Extinction rate of a population with infection, gap filling and death by isolation

Each site of an infinite chain is empty (0) or holds a particle (1). Strings of adjacent sites change as follows:
1 → 0 at rate 1
10 → 11 and 01 → 11 at rate 0.5 each
101 → 111 at rate 1.5
010 → 000 at rate 0.75
Bound the gap α above the empty state: the supremum of the rates at which the mean particle number decays exponentially from every finite start.

Bounds are rounded outwards (lower ones down, upper ones up). The percentage width comes from the printed bounds.

Let [w] count the occurrences of a pattern w, with * for any site, and let a prime denote the expected rate of change. Empty sites can be eliminated, as in [10] = [1] − [11]. Then
[1]′ = −0.75[1] + 0.5[11] + 1.5[1*1] − 2.25[111]
[11]′ = [1] − 3[11] + 4[1*1] − 4[111]
[1*1]′ = [11] − 3.5[1*1] + 0.5[111] + [1**1] + 1.75[1*11] + 1.75[11*1] − 4.5[1111]
[111]′ = [11] + 2.5[1*1] − 6.5[111] + 2[1*11] + 2[11*1] − 4[1111]

Lower bounds. These equations need not close. It is enough to find a combination F, at least a multiple of the particle number, with F′ ≤ −γF in every finite configuration; then α ≥ γ.
- F = [1] has F′ = −0.75[1] + 0.5[11] + 1.5[1*1] − 2.25[111]. On the configurations 1, 11, 101, 111, 1001, 1011, 1101, 1111, −F′/F is 0.75, 0.50, 0, 0.67, 0.75, 0.08, 0.08, 0.75. In general −F′ + 0.75F = [11] + 1.5[001] + 0.75[111] ≥ 0, which does not show decay.
- F = 8[1] − 3[11] = 5[1] + 3[01] has F′ = −9[1] + 13[11] − 6[111]. On the configurations 1, 11, 101, 111, 1001, 1011, 1101, 1111, −F′/F is 1.13, 0.38, 1.13, 0.39, 1.13, 0.67, 0.67, 0.39. In general −F′ − 0.38F = 0.03[1] + 5.93[010] + 0.07[111] ≥ 0, so α ≥ 0.38.
- F = 20[1] + [11] + 4[1*1] − 7[111] = 18[1] + 2[01] + 3[011] + 4[101] has F′ = −14[1] + 4[11] + 2.5[1*1] − 1.5[111] + 4[1**1] − 7[1*11] − 7[11*1] + 10[1111]. On the configurations 1, 11, 101, 111, 1001, 1011, 1101, 1111, −F′/F is 0.70, 0.59, 0.58, 0.56, 0.60, 0.59, 0.59, 0.55. In general −F′ − 0.47F = 0.22[1] + 0.29[11] + 0.03[111] + 4[0001] + 0.38[0010] + 2.62[1011] + 3[1101] ≥ 0, so α ≥ 0.47.

Upper bounds. Ending the process once its particles span more than 3 sites only speeds the decay. The shapes 1, 11, 101, 111 then have the generator G = [[−2.75,1,0,0], [2,−3,0,1], [3.5,0,−7,2.5], [0,2,1,−4]]. The vector f = (26, 46, 32, 41) has −Gf = (25.5, 45, 30.5, 40) ≤ 0.981f, so α ≤ 0.981. Widths 2, 4, 6, 9, 12 with f optimized give 1.46, 0.777, 0.636, 0.5944, 0.5892 (the last in 4 s).

An F with F′ ≥ −γF likewise gives α ≤ γ. Linear programs over the patterns up to each length, verified in integers, give:
length | α ≥ | α ≤ | seconds
1 | fails (≈ −0.75) | 1.00 | 0.2
2 | 0.384 | 0.868 | 0.2
3 | 0.489 | 0.5926 | 0.2
4 | 0.548 | 0.5902 | 0.3
5 | 0.562 | 0.5891 | 0.4
6 | 0.574 | 0.5887 | 0.8
8 | 0.5847 | 0.5885 | 14

So 0.5847 ≤ α ≤ 0.5885, a width of 0.65% of the upper bound. Of the lengths tried, 2 is the first to prove exponential extinction.